# Turning a rounded numerical certificate into a proof: 4 electrons in 3 orbitals of molecular silicon dioxide with its O1–Si–O3 angle at 80°

Molecular silicon dioxide (O₂Si, SMILES O=[Si]=O, with its heavy atoms numbered from the left), with its O1–Si–O3 angle set to 80°. It lies in the yz plane. Bond lengths in Å: O1–Si 1.49. We keep 4 electrons in 3 localized RHF/6-31G* orbitals, and freeze the other 26. Filled in the mean field: 1 = px(O1), 2 = p(O1) − sp(Si). Empty: 3 = sp(Si).

H = Σ h_pq E_pq + ½ Σ (pq|rs) (E_pq E_rs − δ_qr E_ps), where E_pq = a†_p↑ a_q↑ + a†_p↓ a_q↓. It is defined by these rounded integrals, in units of 10 millihartree, with h_pq = h_qp and (pq|rs) = (qp|rs) = (rs|pq). Any others are zero.
h11 = −219, h22 = −221, h33 = −92, h23 = 8
(11|11) = 69, (11|22) = 52, (11|33) = 36, (22|22) = 56, (22|33) = 36, (33|33) = 37
(12|12) = 4, (13|13) = 2, (23|23) = 2
(11|23) = −3, (22|23) = −2, (33|23) = −1
(12|13) = −1

Proved bounds are rounded outwards, and the gaps between them come from the printed numbers. Means, estimates and other approximate numbers below are rounded one at a time, so a list of them can miss its exact total in the last digit, and one that shows as zero may just be small.

Let E be the lowest energy of 4 electrons with total spin 0. A numerical solver can find a sum of squares that nearly equals H − L, but its output is inexact, so it proves nothing as it stands. The aim is to repair it while giving up as little of L as possible. We keep very few digits here, so that the cost of each step shows.

## A trial state

H is small enough to diagonalize numerically, so we use the ground state and its energy to choose a short trial state, allowing up to nine configurations and 30 determinants in all. For an upper bound, mix these configurations, where |2↑↓⟩ means a†_1↑ a†_1↓ a†_2↑ a†_3↓ acting on the vacuum, and so on:
φ1 = |220⟩
φ2 = |022⟩
φ3 = |2↑↓⟩ − |2↓↑⟩
The determinant |220⟩ has the energy −2·219 − 2·221 + 69 + 56 + 4·52 − 2·4 = −555. By the Slater–Condon rules, the lower triangle of ⟨φi|H + 555|φj⟩ is
φ1: 0
φ2: 2, 162
φ3: 2, 2, 162
Take ψ = 100 φ1 − φ2 − φ3. Then ⟨ψ|H + 555|ψ⟩ = −472 and ⟨ψ|ψ⟩ = 10003, so E ≤ −555 − 472/10003 ≤ −555.04.

## The solver's answer

Let e_pqrs = E_pq E_rs − δ_qr E_ps, n_p = E_pp and T_pq = E_pq + E_qp, with numbers in place of subscripts, as in e1123, let N count the electrons, and let S² be the square of their total spin. P_pp = a_p↓ a_p↑ and P_pq = a_q↓ a_p↑ + a_p↓ a_q↑ remove singlet pairs. R_pq = (√2 a_q↑ a_p↑, a_q↓ a_p↑ + a_q↑ a_p↓, √2 a_q↓ a_p↓) removes a triplet pair. Products of vectors are summed over their components. We give the solver a small penalty, refined over three runs, that favours using fewer operators. The solver says that H − L ≈ Σ G_XY X†Y + Z, with L = −555.07, where
Z = (N − 4)(−120 + 32.8 n1 + 32.7 n2 + 16.7 n3 − 2.6 T23) + 27 S²
vanishes on the states in question. G should be positive semidefinite, which would make the first part a sum of squares. It has these blocks, shown by their lower triangles.

Block 1:
P11: 0
P22: 0, 0
P33: 0.5, 0.6, 44
P23: 0, 0, 1.2, 0

Block 2:
P11†: 43.9
P22†: 31, 31
P33†: 0.9, 0.7, 0
P23†: −0.2, −0.1, 0, 0

Block 3:
n1: 0
n2: 0, 0
E23: −0.4, 0.7, 29
E32: 0, 0, 0.4, 0
n3: 0, 0, 0.4, 0, 0

Block 4:
E12: 7.9
E13: −0.7, 29
E21: −13.5, −0.9, 23.1
E31: 0.2, 0.3, −0.3, 0

## What is wrong with it

First, the identity isn't exact. To find the error ε = H − L − Z − Σ G X†Y, put everything in normal order, using
P_pr†P_qs = e_pqrs + e_psrq, halved for each P with two equal indices
E_qp†E_rs = e_pqrs + δ_qr E_ps
The adjoints of P and R give the same two-electron terms, along with one-electron terms and constants from their commutators. An operator and its adjoint have the same mean in a real state, so we count them together. For example, here are a few coefficients in H, less those in Z and in each block that has them:
e1213: −2 + 0.4 + 1.4 = −0.2
e2222: 28 − 12.45 − 15.5 = 0.05
e2233: 36 − 35.9 = 0.1
e2323: 2 − 0.6 − 0.7 − 0.8 = −0.1
e3333: 18.5 + 3.55 − 22 = 0.05
Altogether,
ε = 0.17 − 0.05 E11 − 0.05 E22 + 0.2 E23 − 0.15 E33 − 0.2 e1213 + 0.05 e2222 + 0.1 e2233 − 0.1 e2323 + 0.05 e3333

Second, an optimal G has eigenvalues at zero, and rounding pushes some of them below it. The blocks' lowest eigenvalues, rounded down and checked exactly, are −0.047, −0.02, −0.034 and −0.054.

## The crudest repair

The mean of each E is at most 2 in size, and that of each e at most 4. Adding up the sizes of the coefficients gives ε ≥ 0.17 − 2·0.45 − 4·0.5 = −2.73. A block whose lowest eigenvalue is −η is at least −η Σ X†X, and each X†X is at most its largest eigenvalue:
block 1: Σ X†X ≤ 1 + 1 + 1 + 2 = 5
block 2: Σ X†X ≤ 1 + 1 + 1 + 2 = 5
block 3: Σ X†X ≤ 4 + 4 + 2 + 2 + 4 = 16
block 4: Σ X†X ≤ 2 + 2 + 2 + 2 = 8
So E ≥ −555.07 − 2.73 − 5·0.047 − 5·0.02 − 16·0.034 − 8·0.054 = −559.111.

## Using the number of pairs

That allows every term of ε to be as bad as the limits of 2 and 4 permit, all at once, although its mean in ψ is only about 0.07. A better way is to treat ε like a Hamiltonian. For a fixed number of particles it is a constant plus a sum over pairs, with its one-particle part shared among each particle's partners. So it is at least that constant, plus the number of singlet pairs times the lowest singlet eigenvalue of that two-particle matrix, and the same for triplets. Here the electrons form 3 singlet and 3 triplet pairs, and the 2 holes 1 and 0. With the eigenvalues rounded down,
by electrons, ε ≥ 0.17 − 3·0.166 − 3·0.088 = −0.592
by holes, ε ≥ 0.27 − 0.584 = −0.314

The same method applies to the sum of the terms −η Σ X†X, whose mean in ψ is about −0.56. By electrons, it is at least −0.1 − 3·0.257 + 3·0.013 = −0.832. By holes, it is at least −0.643 − 0.053 = −0.696. So E ≥ −555.07 − 0.314 − 0.696 = −556.08.

## Letting the pair blocks absorb the errors

An error only matters in the directions where G is nearly zero. Elsewhere G can absorb it for nothing. The blocks of P and R are themselves a two-particle matrix for electrons, and those of their adjoints are one for holes. So add ε, and the terms −η Σ X†X of all the other blocks, to one of these before taking its lowest eigenvalues.
With block 1, by electrons, the sum is at least 0.07 − 3·0.366 − 3·0.048 = −1.172.
With block 2, by holes, the sum is at least −0.373 − 0.333 = −0.706.
So E ≥ −555.07 − 0.706 = −555.776.
We try the remaining repairs only by holes.

## Raising only the cheap diagonal entries

Adding η to every diagonal entry of a block costs η times the mean of Σ X†X. It may be cheaper to raise only the entries that its negative directions need, and among those to prefer an X†X with a small mean in ψ.
In block 1 the means are about 1.00, 1.00, 0.00 and 0.00. Adding 0.02 for P11, 0.03 for P22 and 0.12 for P23 makes it positive.
In block 3 the means are about 4.00, 4.00, 0.00, 2.00 and 0.00. Adding 0.03 for n1, 0.04 for n2, 0.03 for E32 and 0.11 for n3 makes it positive.
In block 4 the means are about 0.00, 0.00, 0.00 and 2.00. Adding 0.19 for E12 and 0.02 for E31 makes it positive.
With these in place of the terms in η, the sum by holes is at least −0.74 − 0.224 = −0.964. So E ≥ −555.07 − 0.964 = −556.034.

## Writing out the squares instead

Another way to make a block positive is to write it as explicit squares. Complete the square on its largest diagonal entry, round the coefficients, and repeat until only rounding errors are left. Squares are positive however they are rounded, and what is left of the block joins ε.
block 1: 44|P33 + 0.01 P11 + 0.01 P22 + 0.03 P23|²
block 3: 29|E23 − 0.01 n1 + 0.02 n2 + 0.01 E32 + 0.01 n3|²
block 4: 29|E13 − 0.02 E12 − 0.03 E21 + 0.01 E31|² + 23.1|E21 − 0.59 E12 − 0.01 E31|²
With no terms in η, the sum by holes is then at least 0.1356 − 0.815 = −0.6794. So E ≥ −555.07 − 0.6794 = −555.7494.

## What each repair costs

| repair | loss from L, in millihartree |
| --- | --- |
| adding up the sizes | 40.4 |
| counting pairs | 10.1 |
| absorbing the errors | 7.06 |
| raising only the cheap entries | 9.64 |
| writing out the squares | 6.79 |

## Result

So, rounding outwards, −555.75 ≤ E ≤ −555.04 is proved for this Hamiltonian. The window is 0.71 wide (about 7.1 millihartree). Diagonalizing in floating point gives E ≈ −555.07, which isn't part of the proof.

# The same method for 4 electrons in 3 orbitals of molecular silicon dioxide with its O1–Si–O3 angle at 100°

Molecular silicon dioxide (O₂Si, SMILES O=[Si]=O, with its heavy atoms numbered from the left), with its O1–Si–O3 angle set to 100°. It lies in the yz plane. Bond lengths in Å: O1–Si 1.49. We keep 4 electrons in 3 localized RHF/6-31G* orbitals, and freeze the other 26. Filled in the mean field: 1 = px(O1), 2 = π(O1–Si). Empty: 3 = sp(Si).

H = Σ h_pq E_pq + ½ Σ (pq|rs) (E_pq E_rs − δ_qr E_ps), where E_pq = a†_p↑ a_q↑ + a†_p↓ a_q↓. It is defined by these rounded integrals, in units of 10 millihartree, with h_pq = h_qp and (pq|rs) = (qp|rs) = (rs|pq). Any others are zero.
h11 = −224, h22 = −210, h33 = −93, h23 = 21
(11|11) = 67, (11|22) = 54, (11|33) = 37, (22|22) = 55, (22|33) = 36, (33|33) = 39
(12|12) = 3, (13|13) = 2, (23|23) = 3
(11|23) = −8, (22|23) = −7, (33|23) = −2
(12|13) = −1

Let E be the lowest energy of 4 electrons with total spin 0.

## A trial state

H is small enough to diagonalize numerically, so we use the ground state and its energy to choose a short trial state, allowing up to nine configurations and 30 determinants in all. For an upper bound, mix these configurations, where |2↑↓⟩ means a†_1↑ a†_1↓ a†_2↑ a†_3↓ acting on the vacuum, and so on:
φ1 = |220⟩
φ2 = |202⟩
φ3 = |2↑↓⟩ − |2↓↑⟩
The determinant |220⟩ has the energy −2·224 − 2·210 + 67 + 55 + 4·54 − 2·3 = −536. By the Slater–Condon rules, the lower triangle of ⟨φi|H + 536|φj⟩ is
φ1: 0
φ2: 3, 152
φ3: −2, 8, 136
Take ψ = 50 φ1 − φ2 + φ3. Then ⟨ψ|H + 536|ψ⟩ = −228 and ⟨ψ|ψ⟩ = 2503, so E ≤ −536 − 228/2503 ≤ −536.09.

## The solver's answer

The solver says that H − L ≈ Σ G_XY X†Y + Z, with L = −536.12, where
Z = (N − 4)(−112 + 35.8 n1 + 29.5 n2 + 12.5 n3 − 7 T23) + 22.4 S²
vanishes on the states in question. G should be positive semidefinite, which would make the first part a sum of squares. It has these blocks, shown by their lower triangles.

Block 1:
P11: 0
P22: 0, 0
P33: 0.6, 0.9, 47.3
P23: 0, 0.1, 3.3, 0.2

Block 2:
P11†: 29
P22†: 26.1, 29.7
P33†: 0.9, 0.9, 0
P23†: −0.6, −0.6, 0, 0

Block 3:
R23†: 4.9

Block 4:
n1: 0
n2: 0, 0
E23: −1, 0.5, 30.1
E32: 0, 0, 0.6, 0
n3: −0.1, 0, 1.6, 0, 0.1

Block 5:
E12: 17.9
E13: −1.1, 24.4
E21: −11.5, −0.2, 7.5
E31: −0.2, 0.3, 0.1, 0

## What is wrong with it

First, the identity isn't exact. To find the error ε = H − L − Z − Σ G X†Y, put everything in normal order, using
P_pr†P_qs = e_pqrs + e_psrq, halved for each P with two equal indices
R_pr†R_qs = e_pqrs − e_psrq
For example, here are a few coefficients in H, less those in Z and in each block that has them:
e1133: 37 − 37.1 + 0.2 = 0.1
e1313: 2 − 0.6 − 0.9 − 0.6 = −0.1
e2233: 36 − 30.8 − 0.2 − 4.9 = 0.1
e2333: −4 + 14 − 6.6 − 3.2 = 0.2
e3333: 19.5 + 4.3 − 23.65 − 0.1 = 0.05
Altogether,
ε = 0.02 + 0.1 E11 + 0.2 E22 − 0.2 E33 − 0.1 e1122 + 0.1 e1133 − 0.1 e1212 − 0.1 e1313 − 0.05 e2222 + 0.1 e2233 + 0.2 e2333 + 0.05 e3333

Second, an optimal G has eigenvalues at zero, and rounding pushes some of them below it. The blocks' lowest eigenvalues, rounded down and checked exactly, are −0.074, −0.043, 4.9, −0.062 and −0.01.

## The crudest repair

Adding up the sizes of the coefficients gives ε ≥ 0.02 − 2·0.5 − 4·0.8 = −4.18. A block whose lowest eigenvalue is −η is at least −η Σ X†X, and each X†X is at most its largest eigenvalue:
block 1: Σ X†X ≤ 1 + 1 + 1 + 2 = 5
block 2: Σ X†X ≤ 1 + 1 + 1 + 2 = 5
block 4: Σ X†X ≤ 4 + 4 + 2 + 2 + 4 = 16
block 5: Σ X†X ≤ 2 + 2 + 2 + 2 = 8
So E ≥ −536.12 − 4.18 − 5·0.074 − 5·0.043 − 16·0.062 − 8·0.01 = −541.957.

## Using the number of pairs

That allows every term of ε to be as bad as the limits of 2 and 4 permit, all at once, although its mean in ψ is only about 0.12. A better way is to treat ε like a Hamiltonian. Here the electrons form 3 singlet and 3 triplet pairs, and the 2 holes 1 and 0. With the eigenvalues rounded down,
by electrons, ε ≥ 0.02 − 3·0.165 = −0.475
by holes, ε ≥ 0.62 − 0.537 = 0.083

The same method applies to the sum of the terms −η Σ X†X, whose mean in ψ is about −0.83. By electrons, it is at least −0.215 − 3·0.39 − 3·0.009 = −1.412. By holes, it is at least −1.114 + 0.166 = −0.948. So E ≥ −536.12 + 0.083 − 0.948 = −536.985.

## Letting the pair blocks absorb the errors

The blocks of P and R are themselves a two-particle matrix for electrons, and those of their adjoints are one for holes. So add ε, and the terms −η Σ X†X of all the other blocks, to one of these before taking its lowest eigenvalues.
With block 1, by electrons, the sum is at least −0.195 − 3·0.273 − 3·0.009 = −1.041.
With blocks 2 and 3, by holes, the sum is at least −0.494 − 0.209 = −0.703.
So E ≥ −536.12 − 0.703 = −536.823.
We try the remaining repairs only by holes.

## Raising only the cheap diagonal entries

In block 1 the means are about 1.00, 1.00, 0.00 and 0.00. Adding 0.03 for P11, 0.03 for P22 and 0.17 for P23 makes it positive.
In block 4 the means are about 4.00, 4.00, 0.00, 2.00 and 0.00. Adding 0.07 for n1, 0.04 for n2, 0.06 for E32 and 0.07 for n3 makes it positive.
In block 5 the means are about 0.00, 0.00, 0.00 and 2.00. Adding 0.01 for E31 makes it positive.
With these in place of the terms in η, the sum by holes is at least −0.5 − 0.116 = −0.616. So E ≥ −536.12 − 0.616 = −536.736.

## Writing out the squares instead

block 1: 47.3|P33 + 0.01 P11 + 0.02 P22 + 0.07 P23|²
block 4: 30.1|E23 − 0.03 n1 + 0.02 n2 + 0.02 E32 + 0.05 n3|²
block 5: 24.4|E13 − 0.05 E12 − 0.01 E21 + 0.01 E31|² + 17.8|E12 − 0.65 E21 − 0.01 E31|²
With no terms in η, the sum by holes is then at least −0.05983 − 0.536 = −0.59583. So E ≥ −536.12 − 0.59583 = −536.71583.

## What each repair costs

| repair | loss from L, in millihartree |
| --- | --- |
| adding up the sizes | 58.4 |
| counting pairs | 8.65 |
| absorbing the errors | 7.03 |
| raising only the cheap entries | 6.16 |
| writing out the squares | 5.96 |

## Result

So, rounding outwards, −536.72 ≤ E ≤ −536.09 is proved for this Hamiltonian. The window is 0.63 wide (about 6.3 millihartree). Diagonalizing in floating point gives E ≈ −536.12, which isn't part of the proof.

# The same method for 4 electrons in 3 orbitals of molecular silicon dioxide with its O1–Si–O3 angle at 140°

Molecular silicon dioxide (O₂Si, SMILES O=[Si]=O, with its heavy atoms numbered from the left), with its O1–Si–O3 angle set to 140°. It lies in the yz plane. Bond lengths in Å: O1–Si, Si–O3 1.49. We keep 4 electrons in 3 localized RHF/6-31G* orbitals, and freeze the other 26. Filled in the mean field: 1 = px(O1), 2 = π(O1–Si). Empty: 3 = σ*(O1–Si–O3).

H = Σ h_pq E_pq + ½ Σ (pq|rs) (E_pq E_rs − δ_qr E_ps), where E_pq = a†_p↑ a_q↑ + a†_p↓ a_q↓. It is defined by these rounded integrals, in units of 10 millihartree, with h_pq = h_qp and (pq|rs) = (qp|rs) = (rs|pq). Any others are zero.
h11 = −231, h22 = −228, h33 = −109, h23 = −30
(11|11) = 66, (11|22) = 58, (11|33) = 35, (22|22) = 63, (22|33) = 36, (33|33) = 39
(12|12) = 3, (13|13) = 1, (23|23) = 5
(11|23) = 10, (22|23) = 11, (33|23) = 1
(12|13) = 1

Let E be the lowest energy of 4 electrons with total spin 0.

## A trial state

H is small enough to diagonalize numerically, so we use the ground state and its energy to choose a short trial state, allowing up to nine configurations and 30 determinants in all. For an upper bound, mix these configurations, where |220⟩ means a†_1↑ a†_1↓ a†_2↑ a†_2↓ acting on the vacuum, and so on:
φ1 = |220⟩
φ2 = |202⟩
The determinant |220⟩ has the energy −2·231 − 2·228 + 66 + 63 + 4·58 − 2·3 = −563. By the Slater–Condon rules, the lower triangle of ⟨φi|H + 563|φj⟩ is
φ1: 0
φ2: 5, 126
Take ψ = 50 φ1 − 2 φ2. Then ⟨ψ|H + 563|ψ⟩ = −496 and ⟨ψ|ψ⟩ = 2504, so E ≤ −563 − 496/2504 ≤ −563.19.

## The solver's answer

S_pq = ½ a_p† σ a_q, with σ the Pauli matrices, is a spin vector. The solver says that H − L ≈ Σ G_XY X†Y + Z, with L = −563.21, where
Z = (N − 4)(−118 + 39.4 n1 + 28.2 n2 + 0.9 n3 + 9.4 T23) + 10.6 S²
vanishes on the states in question. G should be positive semidefinite, which would make the first part a sum of squares. It has these blocks, shown by their lower triangles.

Block 1:
P11: 0
P22: 0, 0.1
P33: 0.5, 2, 52.9
P23: −0.1, −0.3, −7.6, 1.1

Block 2:
P11†: 3
P22†: 8.2, 22.4
P33†: 0.3, 0.9, 0
P23†: 0.8, 2.2, 0.1, 0.2

Block 3:
R23†: 10.9

Block 4:
n1: 0
n2: 0, 0
E23: 0.5, −0.3, 25.1
E32: 0, 0, 1, 0
n3: 0, 0, −0.9, 0, 0

Block 5:
E12: 15.5
E13: 1, 11.6
E21: −1.9, 0.2, 0.2
E31: 0, 0.1, 0, 0

Block 6:
S12: 8.5
S13: −0.2, 0
S21: 1, 0, 0.1

## What is wrong with it

First, the identity isn't exact. To find the error ε = H − L − Z − Σ G X†Y, put everything in normal order, using
P_pr†P_qs = e_pqrs + e_psrq, halved for each P with two equal indices
R_pr†R_qs = e_pqrs − e_psrq
E_qp†E_rs = e_pqrs + δ_qr E_ps
S_qp†S_rs = ¾ δ_qr E_ps − ¼ e_pqrs − ½ e_psrq
For example, here are a few coefficients in H, less those in Z and in each block that has them:
e1111: 33 − 31.45 − 1.5 = 0.05
e1212: 3 − 8.2 + 3.8 + 1.5 = 0.1
e1221: 3 + 10.6 − 15.7 + 2.15 = 0.05
e2323: 5 − 2 − 0.9 − 2 = 0.1
e2332: 5 + 10.6 − 1.1 − 0.2 + 10.9 − 25.1 = 0.1
Altogether,
ε = 0.01 − 0.025 E11 + 0.075 E22 − 0.1 E23 − 0.05 E33 + 0.05 e1111 + 0.1 e1212 + 0.2 e1213 + 0.05 e1221 − 0.1 e1231 + 0.1 e2323 + 0.1 e2332 + 0.1 e3333

Second, an optimal G has eigenvalues at zero, and rounding pushes some of them below it. The blocks' lowest eigenvalues, rounded down and checked exactly, are −0.036, −0.053, 10.9, −0.086, −0.042 and −0.036.

## The crudest repair

Adding up the sizes of the coefficients gives ε ≥ 0.01 − 2·0.25 − 4·0.8 = −3.69. A block whose lowest eigenvalue is −η is at least −η Σ X†X, and each X†X is at most its largest eigenvalue:
block 1: Σ X†X ≤ 1 + 1 + 1 + 2 = 5
block 2: Σ X†X ≤ 1 + 1 + 1 + 2 = 5
block 4: Σ X†X ≤ 4 + 4 + 2 + 2 + 4 = 16
block 5: Σ X†X ≤ 2 + 2 + 2 + 2 = 8
block 6: Σ X†X ≤ 1.5 + 1.5 + 1.5 = 4.5
So E ≥ −563.21 − 3.69 − 5·0.036 − 5·0.053 − 16·0.086 − 8·0.042 − 4.5·0.036 = −569.219.

## Using the number of pairs

That allows every term of ε to be as bad as the limits of 2 and 4 permit, all at once, although its mean in ψ is only about 0.10. A better way is to treat ε like a Hamiltonian. Here the electrons form 3 singlet and 3 triplet pairs, and the 2 holes 1 and 0. With the eigenvalues rounded down,
by electrons, ε ≥ 0.01 − 3·0.109 − 3·0.092 = −0.593
by holes, ε ≥ 0.01 − 0.094 = −0.084

The same method applies to the sum of the terms −η Σ X†X, whose mean in ψ is about −1.07. By electrons, it is at least −0.265 − 3·0.44 = −1.585. By holes, it is at least −1.212 + 0.027 = −1.185. So E ≥ −563.21 − 0.084 − 1.185 = −564.479.

## Letting the pair blocks absorb the errors

The blocks of P and R are themselves a two-particle matrix for electrons, and those of their adjoints are one for holes. So add ε, and the terms −η Σ X†X of all the other blocks, to one of these before taking its lowest eigenvalues.
With block 1, by electrons, the sum is at least −0.255 − 3·0.385 − 3·0.059 = −1.587.
With blocks 2 and 3, by holes, the sum is at least −1.202 + 0.013 = −1.189.
So E ≥ −563.21 − 1.189 = −564.399.
We try the remaining repairs only by holes.

## Raising only the cheap diagonal entries

In block 1 the means are about 1.00, 1.00, 0.00 and 0.00. Adding 0.04 for P11 and 0.11 for P23 makes it positive.
In block 4 the means are about 4.00, 3.99, 0.00, 2.00 and 0.01. Adding 0.04 for n1, 0.03 for n2, 0.1 for E32 and 0.32 for n3 makes it positive.
In block 5 the means are about 0.00, 0.00, 0.00 and 2.00. Adding 0.06 for E21 and 0.01 for E31 makes it positive.
In block 6 the means are about 0.00, 0.00 and 0.00. Adding 0.03 for S13 and 0.05 for S21 makes it positive.
With these in place of the terms in η, the sum by holes is at least −1.81 + 0.125 = −1.685. So E ≥ −563.21 − 1.685 = −564.895.

## Writing out the squares instead

block 1: 52.9|P33 + 0.01 P11 + 0.04 P22 − 0.14 P23|²
block 4: 25.1|E23 + 0.02 n1 − 0.01 n2 + 0.04 E32 − 0.04 n3|²
block 5: 15.5|E12 + 0.06 E13 − 0.12 E21|² + 11.5|E13 + 0.03 E21 + 0.01 E31|²
block 6: 8.5|S12 − 0.02 S13 + 0.12 S21|²
With no terms in η, the sum by holes is then at least 0.05603 − 0.197 = −0.14097. So E ≥ −563.21 − 0.14097 = −563.35097.

## What each repair costs

| repair | loss from L, in millihartree |
| --- | --- |
| adding up the sizes | 60.1 |
| counting pairs | 12.7 |
| absorbing the errors | 11.9 |
| raising only the cheap entries | 16.9 |
| writing out the squares | 1.41 |

## Result

So, rounding outwards, −563.36 ≤ E ≤ −563.19 is proved for this Hamiltonian. The window is 0.17 wide (about 1.7 millihartree). Diagonalizing in floating point gives E ≈ −563.21, which isn't part of the proof.

# The same method for one Zn–F σ bond and two lone pairs of ZnClF with its Zn–F bond stretched to 2.50 Å

ZnClF, linear at the metal, with its Zn–F bond stretched from 1.76 to 2.50 Å. It lies along z. We keep 6 electrons in 4 localized RHF/def2-SVP orbitals, and freeze the other 50. Filled in the mean field: 1 = σ(Zn–F), 2 = px(F), 3 = py(F). Empty: 4 = σ*(Zn–F). Only the repulsion integrals that round to at least 20 millihartree in size are kept, and the mean field of the others is included in h.

H = Σ h_pq E_pq + ½ Σ (pq|rs) (E_pq E_rs − δ_qr E_ps), where E_pq = a†_p↑ a_q↑ + a†_p↓ a_q↓. It is defined by these rounded integrals, in units of 10 millihartree, with h_pq = h_qp and (pq|rs) = (qp|rs) = (rs|pq). Any others are zero.
h11 = −413, h22 = −426, h33 = −426, h44 = −204, h14 = 90
(11|11) = 79, (11|22) = 72, (11|33) = 72, (11|44) = 43, (22|22) = 88, (22|33) = 79, (22|44) = 38, (33|33) = 88, (33|44) = 38, (44|44) = 38
(12|12) = 5, (13|13) = 5, (14|14) = 11, (23|23) = 4
(11|14) = −18, (22|14) = −19, (33|14) = −19, (44|14) = −2
(12|24) = −2, (13|34) = −2

Let E be the lowest energy of 6 electrons with total spin 0.

## A trial state

H is small enough to diagonalize numerically, so we use the ground state and its energy to choose a short trial state, allowing up to nine configurations and 30 determinants in all. For an upper bound, mix these configurations, where |↑22↓⟩ means a†_1↑ a†_2↑ a†_2↓ a†_3↑ a†_3↓ a†_4↓ acting on the vacuum, and so on:
φ1 = |2220⟩
φ2 = |0222⟩
φ3 = |↑22↓⟩ − |↓22↑⟩
The determinant |2220⟩ has the energy −2·413 − 2·426 − 2·426 + 79 + 88 + 88 + 4·72 + 4·72 + 4·79 − 2·5 − 2·5 − 2·4 = −1411. By the Slater–Condon rules, the lower triangle of ⟨φi|H + 1411|φj⟩ is
φ1: 0
φ2: 11, 125
φ3: 0, 32, 116
Take ψ = 100 φ1 − 9 φ2 + 3 φ3. Then ⟨ψ|H + 1411|ψ⟩ = −10359 and ⟨ψ|ψ⟩ = 10099, so E ≤ −1411 − 10359/10099 ≤ −1412.02.

## The solver's answer

Here we let the solver use only the P and R and their adjoints. The solver says that H − L ≈ Σ G_XY X†Y + Z, with L = −1412.03, where
Z = (N − 6)(−142.4 + 25.5 n1 + 38.5 n2 + 38.5 n3 − 36.5 n4 − 6.5 T14) − 4 S²
vanishes on the states in question. G should be positive semidefinite, which would make the first part a sum of squares. It has these blocks, shown by their lower triangles.

Block 1:
P11: 0.9
P22: 0, 0
P33: 0, 0, 0
P44: 9.6, −0.3, −0.3, 104.8
P14: 0.4, 0, 0, 4.1, 0.2

Block 2:
P11†: 21.2
P22†: 5, 5
P33†: 5, 4, 5
P44†: 1.4, 0.3, 0.3, 0.1
P14†: −11.9, −2, −2, 0.4, 29.4

Block 3:
P12†: 3.5
P24†: −7.3, 15

Block 4:
P13†: 3.5
P34†: −7.3, 15

Block 5:
R12†: 2.5
R24†: 5.3, 19

Block 6:
R13†: 2.5
R34†: 5.3, 19

Block 7:
R14†: 22.5

## What is wrong with it

First, the identity isn't exact.
For example, here are a few coefficients in H, less those in Z and in each block that has them:
e1144: 43 + 9 − 0.2 − 29.4 − 22.5 = −0.1
e1422: −38 + 13 + 14.6 + 10.6 = 0.2
e1433: −38 + 13 + 14.6 + 10.6 = 0.2
e1441: 11 − 4 − 0.2 − 29.4 + 22.5 = −0.1
e4444: 19 + 33.5 − 52.4 − 0.05 = 0.05
Altogether,
ε = 0.53 − 0.8 E14 − 0.1 E22 − 0.1 E33 − 0.1 E44 − 0.05 e1111 − 0.1 e1144 + 0.2 e1422 + 0.2 e1433 − 0.1 e1441 + 0.05 e4444

Second, an optimal G has eigenvalues at zero, and rounding pushes some of them below it. The blocks' lowest eigenvalues, rounded down and checked exactly, are −0.031, −0.056, −0.043, −0.043, 0.944, 0.944 and 22.5.

## The crudest repair

Adding up the sizes of the coefficients gives ε ≥ 0.53 − 2·1.1 − 4·0.7 = −4.47. A block whose lowest eigenvalue is −η is at least −η Σ X†X, and each X†X is at most its largest eigenvalue:
block 1: Σ X†X ≤ 1 + 1 + 1 + 1 + 2 = 6
block 2: Σ X†X ≤ 1 + 1 + 1 + 1 + 2 = 6
block 3: Σ X†X ≤ 2 + 2 = 4
block 4: Σ X†X ≤ 2 + 2 = 4
So E ≥ −1412.03 − 4.47 − 6·0.031 − 6·0.056 − 4·0.043 − 4·0.043 = −1417.366.

## Using the number of pairs

That allows every term of ε to be as bad as the limits of 2 and 4 permit, all at once, although its mean in ψ is only about 0.03. A better way is to treat ε like a Hamiltonian. Here the electrons form 6 singlet and 9 triplet pairs, and the 2 holes 1 and 0. With the eigenvalues rounded down,
by electrons, ε ≥ 0.53 − 6·0.315 − 9·0.053 = −1.837
by holes, ε ≥ −0.27 + 0.1 = −0.17

The same method applies to the sum of the terms −η Σ X†X, whose mean in ψ is about −0.15. By electrons, it is at least −0.68 − 6·0.095 + 9·0.056 = −0.746. By holes, it is at least −0.186 − 0.05 = −0.236. So E ≥ −1412.03 − 0.17 − 0.236 = −1412.436.

## Letting the pair blocks absorb the errors

The blocks of P and R are themselves a two-particle matrix for electrons, and those of their adjoints are one for holes. So add ε, and the terms −η Σ X†X of all the other blocks, to one of these before taking its lowest eigenvalues.
With block 1, by electrons, the sum is at least −0.15 − 6·0.202 + 9·0.015 = −1.227.
With blocks 2, 3, 4, 5, 6 and 7, by holes, the sum is at least −0.456 + 0.262 = −0.194.
So E ≥ −1412.03 − 0.194 = −1412.224.
We try the remaining repairs only by holes.

## Raising only the cheap diagonal entries

In block 1 the means are about 0.99, 1.00, 1.00, 0.01 and 0.00. Adding 0.04 for P11, 0.03 for P22 and 0.03 for P33 makes it positive.
With these in place of the terms in η, the sum by holes is at least −0.37 + 0.244 = −0.126. So E ≥ −1412.03 − 0.126 = −1412.156.

## Writing out the squares instead

block 1: 105|P44 + 0.09 P11 + 0.04 P14|²
With no terms in η, the sum by holes is then at least −0.3565 + 0.2 = −0.1565. So E ≥ −1412.03 − 0.1565 = −1412.1865.

## What each repair costs

| repair | loss from L, in millihartree |
| --- | --- |
| adding up the sizes | 53.4 |
| counting pairs | 4.06 |
| absorbing the errors | 1.94 |
| raising only the cheap entries | 1.26 |
| writing out the squares | 1.56 |

## Result

So, rounding outwards, −1412.16 ≤ E ≤ −1412.02 is proved for this Hamiltonian. The window is 0.14 wide (about 1.4 millihartree). Diagonalizing in floating point gives E ≈ −1412.03, which isn't part of the proof.